A sum of squares for the cluster model in a field on a wheel with five spokes

Each site has a spin ½ with Pauli matrices X, Y, Z, and a string is a product of these. Enclose the lowest eigenvalue E₀ of
  (a) H = −4X₁Z₂Z₅Z₆ − 4Z₁X₂Z₃Z₆ − 4Z₂X₃Z₄Z₆ − 4Z₃X₄Z₅Z₆ − 4Z₁Z₄X₅Z₆ − 2Z₁Z₂Z₃Z₄Z₅X₆ − 2X₁ − 2X₂ − 2X₃ − 2X₄ − 2X₅ − 3X₆
  (b) H = −3X₁Z₂Z₅Z₆ − 3Z₁X₂Z₃Z₆ − 3Z₂X₃Z₄Z₆ − 3Z₃X₄Z₅Z₆ − 3Z₁Z₄X₅Z₆ − 3Z₁Z₂Z₃Z₄Z₅X₆ − Y₁ − Y₂ − Y₃ − Y₄ − Y₅ − 2Y₆

(a) Giving each term its own lowest eigenvalue, E₀ ≥ −35. The aim is to write the energy as a constant plus squares A†A, whose means cannot be negative. H is unchanged by the site permutations (1 2 3 4 5) and (1 2)(3 5). Average the ground state over the group that these generate, and write ≃ between operators that then have equal means. Then H ≃ −20Z₁X₂Z₃Z₆ − 2Z₁Z₂Z₃Z₄Z₅X₆ − 10X₁ − 3X₆. In A†A, two strings with real coefficients leave a cross term only if they commute, and a relative factor i reverses that. Take
  A₁ = 3 − 9Z₃X₄Z₅Z₆ − 2X₁ − 4iY₁X₂Z₃Z₆ + 3iY₃X₄Z₅Z₆ + 2iZ₃X₄Z₅Y₆ + 6Z₁X₂X₄Z₅ + Z₁Z₂Y₄Y₆
    A₁†A₁ = 160 − 54Z₃X₄Z₅Z₆ − 12X₁ + 36Z₁X₂X₄Z₅ + 6Z₁Z₂Y₄Y₆ − 12X₁Z₃X₄Z₅Z₆ − 54X₃ − 36X₆ − 124Z₁X₂Z₃Z₆ − 18Z₁Z₂Z₃Z₄Z₅X₆ + 8X₁Y₂Z₃Y₄X₆ + 12X₃X₆ + 4Z₁Z₂Z₃Z₄Z₅ + 12Y₂Z₄Z₅Y₆ ≃ 160 − 178Z₁X₂Z₃Z₆ − 66X₁ + 36X₁Z₂Z₃X₄ + 18Z₁Z₂Y₄Y₆ − 12Z₁X₂Z₃X₄Z₆ − 36X₆ − 18Z₁Z₂Z₃Z₄Z₅X₆ + 8Y₁Z₂Y₃X₄X₆ + 12X₁X₆ + 4Z₁Z₂Z₃Z₄Z₅
  A₂ = 9 − 6X₂ − 3iX₁Y₂Z₅Z₆ − 4X₁Z₂Z₃X₄ − 3Z₁Z₂Y₄Y₆
    A₂†A₂ = 151 − 108X₂ − 72X₁Z₂Z₃X₄ − 54Z₁Z₂Y₄Y₆ − 36X₁Z₂Z₅Z₆ + 24X₂Z₃X₄Z₅Z₆ − 18Y₁X₂Y₄Z₅X₆ + 24Y₁Z₃Z₄Y₆ ≃ 151 − 108X₁ − 72X₁Z₂Z₃X₄ − 30Z₁Z₂Y₄Y₆ − 36Z₁X₂Z₃Z₆ + 24Z₁X₂Z₃X₄Z₆ − 18Y₁Z₂Y₃X₄X₆
  A₃ = 6X₆ + 6iZ₂X₃Z₄Y₆ − 2Z₂Z₄Z₆ − Z₁Y₃Z₅Y₆
    A₃†A₃ = 77 − 72Z₂X₃Z₄Z₆ − 24X₃X₆ − 12Z₁Z₂Z₃Z₄Z₅ ≃ 77 − 72Z₁X₂Z₃Z₆ − 24X₁X₆ − 12Z₁Z₂Z₃Z₄Z₅
Let W = 2A₁†A₁ + A₂†A₂ + A₃†A₃, and compare it with the energy term by term:
operator | coefficient in W | in 24H
Z₁X₂Z₃Z₆ | 2·(−178) − 36 − 72 = −464 | −480
Z₁Z₂Z₃Z₄Z₅X₆ | 2·(−18) = −36 | −48
X₁ | 2·(−66) − 108 = −240 | −240
X₆ | 2·(−36) = −72 | −72
X₁Z₂Z₃X₄ | 2·36 − 72 = 0 | 0
Z₁Z₂Y₄Y₆ | 2·18 − 30 = 6 | 0
Z₁X₂Z₃X₄Z₆ | 2·(−12) + 24 = 0 | 0
Y₁Z₂Y₃X₄X₆ | 2·8 − 18 = −2 | 0
X₁X₆ | 2·12 − 24 = 0 | 0
Z₁Z₂Z₃Z₄Z₅ | 2·4 − 12 = −4 | 0
1 | 2·160 + 151 + 77 = 548 | 0
So 24H ≃ W − 548 − 16Z₁X₂Z₃Z₆ − 12Z₁Z₂Z₃Z₄Z₅X₆ − 6Z₁Z₂Y₄Y₆ + 2Y₁Z₂Y₃X₄X₆ + 4Z₁Z₂Z₃Z₄Z₅. As ⟨W⟩ ≥ 0 and no string's mean exceeds 1 in size, E₀ ≥ (−548 − 16 − 12 − 6 − 2 − 4)/24 = −49/2 = −24.5.

For an upper bound, take the state with Z₁Z₂Z₃Z₄Z₅X₆ = Z₁X₂Z₃Z₆ = Z₂X₃Z₄Z₆ = Z₁Z₄X₅Z₆ = X₁Z₂Z₅Z₆ = Z₃X₄Z₅Z₆ = 1. Only products of the fixed strings have nonzero means, so ⟨X₁⟩ = ⟨X₂⟩ = ⟨X₃⟩ = ⟨X₄⟩ = ⟨X₅⟩ = ⟨X₆⟩ = 0. This gives ⟨H⟩ = −4 − 4 − 4 − 4 − 4 − 2 = −22.

Hence −24.5 ≤ E₀ ≤ −22, a gap of 11% of the trial energy's depth below the spectrum's mean (at 0). Numerically (uncertified) E₀ ≈ −23.2804, so the upper bound has 51% of the slack. Of the unrounded lower bound's slack in the ground state, in shares rounded to add up, the squares in turn hold 30%, 19%, 21%, and the leftover terms 30%.

(b) Term by term, E₀ ≥ −25. Average as before. Then H ≃ −15Z₁X₂Z₃Z₆ − 3Z₁Z₂Z₃Z₄Z₅X₆ − 5Y₁ − 2Y₆. Take
  A₁ = 3Z₁Z₄X₅X₆ − 3Z₃X₄Z₅X₆ − 2X₂X₃Z₄Z₆ − X₁Z₄X₅Z₆ + 2X₁X₂Z₅Z₆ + X₃X₄Z₅Z₆
    A₁² = 28 − 18Z₁Z₃Y₄Y₅ − 6Y₁Y₆ − 6Y₃Y₆ + 4X₁X₂X₃X₅ − 8X₁X₃Z₄Z₅ − 2X₁X₃Y₄Y₅ + 4X₁X₂X₃X₄ ≃ 28 − 18Z₁Y₂Y₃Z₄ − 12Y₁Y₆ + 8X₁X₂X₃X₄ − 8X₁Z₂Z₃X₄ − 2X₁Y₂Y₃X₄
  A₂ = 8 − 3Z₂X₃Z₄Z₆ − 2Z₃X₄Z₅Z₆ − Z₁Z₄X₅Z₆ − Z₁Z₂Z₃Z₄Z₅X₆ − 3Y₄ − Y₆ − iZ₁X₂X₃Z₆ + iZ₂X₃X₄Z₆ − iX₁Z₂X₅Z₆ + iZ₁X₄X₅Z₆
    A₂†A₂ = 93 − 54Z₂X₃Z₄Z₆ − 32Z₃X₄Z₅Z₆ − 22Z₁Z₄X₅Z₆ − 16Z₁Z₂Z₃Z₄Z₅X₆ − 40Y₄ − 16Y₆ + 12Z₂Y₃Y₄Z₅ + 8Z₁Z₂X₃X₅ + 6Z₁Y₃Z₅Y₆ − 6Z₁Y₂Z₄ + 8Z₁Z₂X₃Y₄X₅ + 4Z₁Z₃Y₄Y₅ + 4Z₁Z₂Y₄Y₆ − 4Z₁X₂Y₃X₄Z₅ + 4Z₂Y₃Z₅ − 4X₁Z₂Z₃X₄Y₅ + 4Z₁Z₃Y₅ + 2Z₂Z₃Y₅Y₆ − 2Y₁Z₂Z₄ − 2Y₂Y₃Z₄Z₅Y₆ + 2Z₁Y₃Y₄Z₅Y₆ − 2Y₁Z₃Z₄Y₅Y₆ + 2Z₂Z₃Y₄Y₅Y₆ + 6Y₄Y₆ − 2Z₁X₂X₃X₆ + 2Z₂X₃X₄X₆ − 2X₁Z₂X₅X₆ + 2Z₁X₄X₅X₆ + 2Y₁Y₂X₃X₅ − 2X₂X₃X₄X₅ − 2X₁X₃X₄X₅ ≃ 93 − 108Z₁X₂Z₃Z₆ − 16Z₁Z₂Z₃Z₄Z₅X₆ − 40Y₁ − 16Y₆ + 16Z₁Y₂Y₃Z₄ + 8X₁Z₂Z₃X₄ + 12Z₁Z₂Y₄Y₆ + 6Y₁Y₆ + 2X₁Y₂Y₃X₄ − 4X₁X₂X₃X₄
Let W = A₁² + 2A₂†A₂:
operator | in W | in 16H
Z₁X₂Z₃Z₆ | 2·(−108) = −216 | −240
Z₁Z₂Z₃Z₄Z₅X₆ | 2·(−16) = −32 | −48
Y₁ | 2·(−40) = −80 | −80
Y₆ | 2·(−16) = −32 | −32
Z₁Y₂Y₃Z₄ | −18 + 2·16 = 14 | 0
Y₁Y₆ | −12 + 2·6 = 0 | 0
X₁X₂X₃X₄ | 8 + 2·(−4) = 0 | 0
X₁Z₂Z₃X₄ | −8 + 2·8 = 8 | 0
X₁Y₂Y₃X₄ | −2 + 2·2 = 2 | 0
Z₁Z₂Y₄Y₆ | 2·12 = 24 | 0
1 | 28 + 2·93 = 214 | 0
So 16H ≃ W − 214 − 24Z₁X₂Z₃Z₆ − 16Z₁Z₂Z₃Z₄Z₅X₆ − 14Z₁Y₂Y₃Z₄ − 8X₁Z₂Z₃X₄ − 2X₁Y₂Y₃X₄ − 24Z₁Z₂Y₄Y₆. Thus E₀ ≥ (−214 − 24 − 16 − 14 − 8 − 2 − 24)/16 = −151/8 = −18.875.

For an upper bound, take the state with Z₁Z₂Z₃Z₄Z₅X₆ = Z₁X₂Z₃Z₆ = Z₂X₃Z₄Z₆ = Z₁Z₄X₅Z₆ = X₁Z₂Z₅Z₆ = Z₃X₄Z₅Z₆ = 1. Then ⟨Y₁⟩ = ⟨Y₂⟩ = ⟨Y₃⟩ = ⟨Y₄⟩ = ⟨Y₅⟩ = ⟨Y₆⟩ = 0. This gives ⟨H⟩ = −3 − 3 − 3 − 3 − 3 − 3 = −18.

Hence −18.875 ≤ E₀ ≤ −18, a gap of 4.9% of the trial energy's depth below the spectrum's mean (at 0). Numerically E₀ ≈ −18.3281, so the lower bound has 63% of the slack. The squares hold 21%, 42%, and the leftover terms 37%.